The best order of 7 unequal screened charges in a linear harmonic trap

7 classical particles move on the x axis: 2 of kind A (charge q = 1, trap energy 0.5x²), 3 of kind B (charge q = 2, trap energy x²), 1 of kind C (charge q = 4, trap energy 2x²) and 1 of kind D (charge q = 6, trap energy 3x²). A pair at distance r adds qq′ exp(−r)/r. Find the order in the ground state, and enclose its energy E₀.

Bounds, including the cost of other orders, are rounded outwards (lower ones down, upper ones up), and the closest rival's energy down and its slack up. Percentages come from the printed bounds.

Clusters first. Write each trap energy as kx²/2. The k total 18, so Lagrange's identity bounds the trap energy below by Σ_pairs kk′r²/36, and each pair can be minimized alone.
pair | number | energy | best r | minimum
AA | 1 | (1/36)r² + exp(−r)/r | 1.959 | 0.1786
AB | 6 | (1/18)r² + 2 exp(−r)/r | 1.959 | 0.3572
AC | 2 | (1/9)r² + 4 exp(−r)/r | 1.959 | 0.7143
AD | 2 | (1/6)r² + 6 exp(−r)/r | 1.959 | 1.0715
BB | 3 | (1/9)r² + 4 exp(−r)/r | 1.959 | 0.7143
BC | 3 | (2/9)r² + 8 exp(−r)/r | 1.959 | 1.4286
BD | 3 | (1/3)r² + 12 exp(−r)/r | 1.959 | 2.1429
CD | 1 | (2/3)r² + 24 exp(−r)/r | 1.959 | 4.2859
So E₀ ≥ 23.03. The sum of a triple's three such pair energies has the minimum (certified as below) ABA 1.081 (×3), ACA 1.822 (×1), ADA 2.547 (×1), ABB 1.768 (×6), ACB 2.902 (×6), ADB 4.002 (×6), ADC 6.864 (×2), BBB 2.754 (×1), BCB 4.325 (×3), BDB 5.820 (×3), BDC 9.370 (×3). Each pair lies in 5 triples, and dividing the total by 5 gives E₀ ≥ 26.93. The 35 clusters of 4, divided by 10, give 31.01. The 21 clusters of 5, divided by 10, give 34.42.

In a fixed order each pair energy is convex in x′ − x, so it lies above its tangent at trial positions, a constant force qq′ e⁻ʳ(1 + r)/r². The particles then decouple. With G the net force on one from the others, minimizing kx²/2 − Gx gives E ≥ E_trial − Σ (kx − G)²/(2k) for that whole order. Take ABBDCBA at −2.94, −2.11, −1.3, −0.23, 1.04, 2.06, 2.9. For each later particle, a row gives the distance, the pair energy and the force on that particle.
A₁ | 0.83, 1.0507, 2.317 | 1.64, 0.2366, 0.381 | 2.71, 0.1473, 0.202 | 3.98, 0.0188, 0.023 | 5, 0.0027, 0.003 | 5.84, 0.0005, 0.001
B₂ | 0.81, 2.1968, 4.909 | 1.88, 0.974, 1.492 | 3.15, 0.1088, 0.143 | 4.17, 0.0148, 0.018 | 5.01, 0.0027, 0.003
B₃ | 1.07, 3.8468, 7.442 | 2.34, 0.3293, 0.47 | 3.36, 0.0414, 0.054 | 4.2, 0.0071, 0.009
D₄ | 1.27, 5.3071, 9.486 | 2.29, 0.5307, 0.762 | 3.13, 0.0838, 0.111
C₅ | 1.02, 2.8282, 5.601 | 1.86, 0.3348, 0.515
B₆ | 0.84, 1.0279, 2.252
particle | G | kx | slack
A₁ | −2.927 | −2.94 | 8.5×10⁻⁵
B₂ | −4.248 | −4.22 | 0.00020
B₃ | −2.685 | −2.6 | 0.0018
D₄ | −1.223 | −1.38 | 0.0021
C₅ | 4.006 | 4.16 | 0.0030
B₆ | 4.186 | 4.12 | 0.0011
A₇ | 2.891 | 2.9 | 4.1×10⁻⁵
The rows' pair energies sum to 1.4566 + 3.2971 + 4.2246 + 5.9216 + 3.163 + 1.0279, and the trap adds 21.2344. The minimum for ABBDCBA is therefore in [40.3168, 40.3252].

trial for ABBDCBA | lower | upper | gap/E₀
equal spacing 1 from −3.1, matched to the equilibrium | 19 | 43 | 60%
equilibrium rounded to 0.1 | 38.6 | 40.5 | 4.7%
equilibrium rounded to 0.01 | 40.3168 | 40.3252 | 0.021%
equilibrium rounded to 0.001 | 40.324563 | 40.324579 | 4.0×10⁻⁵%
Measured from the final upper bound, the cluster bounds leave 43%, 33%, 23% and 15%.

The closest rival, AABDCBB, taken at −2.98, −2.32, −1.62, −0.51, 0.74, 1.71, 2.6, has the unbalanced forces 0.027, −0.094, 0.039, −0.017, 0.133, −0.067, −0.001, so it can't go below its energy less its slack, 40.588 − 0.009 = 40.579. Certifying all 210 orders (up to reflection) at their equilibria, in interval arithmetic, took 0.3 s. The table has the lowest 14 and the highest two.
rank | order | spacings | E, at least
1 | ABBDCBA | 0.83, 0.81, 1.07, 1.27, 1.02, 0.84 | 40.324576
2 | AABDCBB | 0.66, 0.70, 1.11, 1.25, 0.97, 0.89 | 40.588
3 | ABBCDBA | 0.82, 0.80, 0.92, 1.25, 1.18, 0.85 | 40.590
4 | AABCDBB | 0.65, 0.70, 0.96, 1.25, 1.12, 0.90 | 40.605
5 | ABBDCAB | 0.83, 0.81, 1.07, 1.26, 0.85, 0.73 | 40.674
6 | ABCDBAB | 0.84, 1.02, 1.27, 1.07, 0.65, 0.71 | 40.719
7 | ABADCBB | 0.83, 0.67, 0.94, 1.25, 0.97, 0.89 | 40.744
8 | ABACDBB | 0.82, 0.65, 0.79, 1.25, 1.12, 0.90 | 40.794
9 | AACDBBB | 0.67, 0.92, 1.29, 1.04, 0.76, 0.88 | 40.797
10 | ABCBDBA | 0.83, 1.01, 0.90, 1.03, 1.18, 0.85 | 40.802
11 | ABCDABB | 0.84, 1.02, 1.26, 0.90, 0.63, 0.88 | 40.817
12 | AABBDCB | 0.65, 0.69, 0.75, 1.04, 1.29, 1.13 | 40.890
13 | ABBCDAB | 0.82, 0.80, 0.92, 1.25, 1.00, 0.75 | 40.910
14 | ABBDBCA | 0.83, 0.81, 1.07, 1.04, 0.95, 1.07 | 40.917
209 | CBAABBD | 0.94, 0.54, 0.41, 0.52, 0.66, 1.04 | 46.51
210 | CBBAABD | 0.95, 0.68, 0.52, 0.40, 0.53, 1.03 | 46.55
The first equilibrium's energy is at most 40.324577. So 40.324576 ≤ E₀ ≤ 40.324577, and the ground state is ABBDCBA. Any inequivalent order costs at least 0.26 more, about 0.64% of E₀.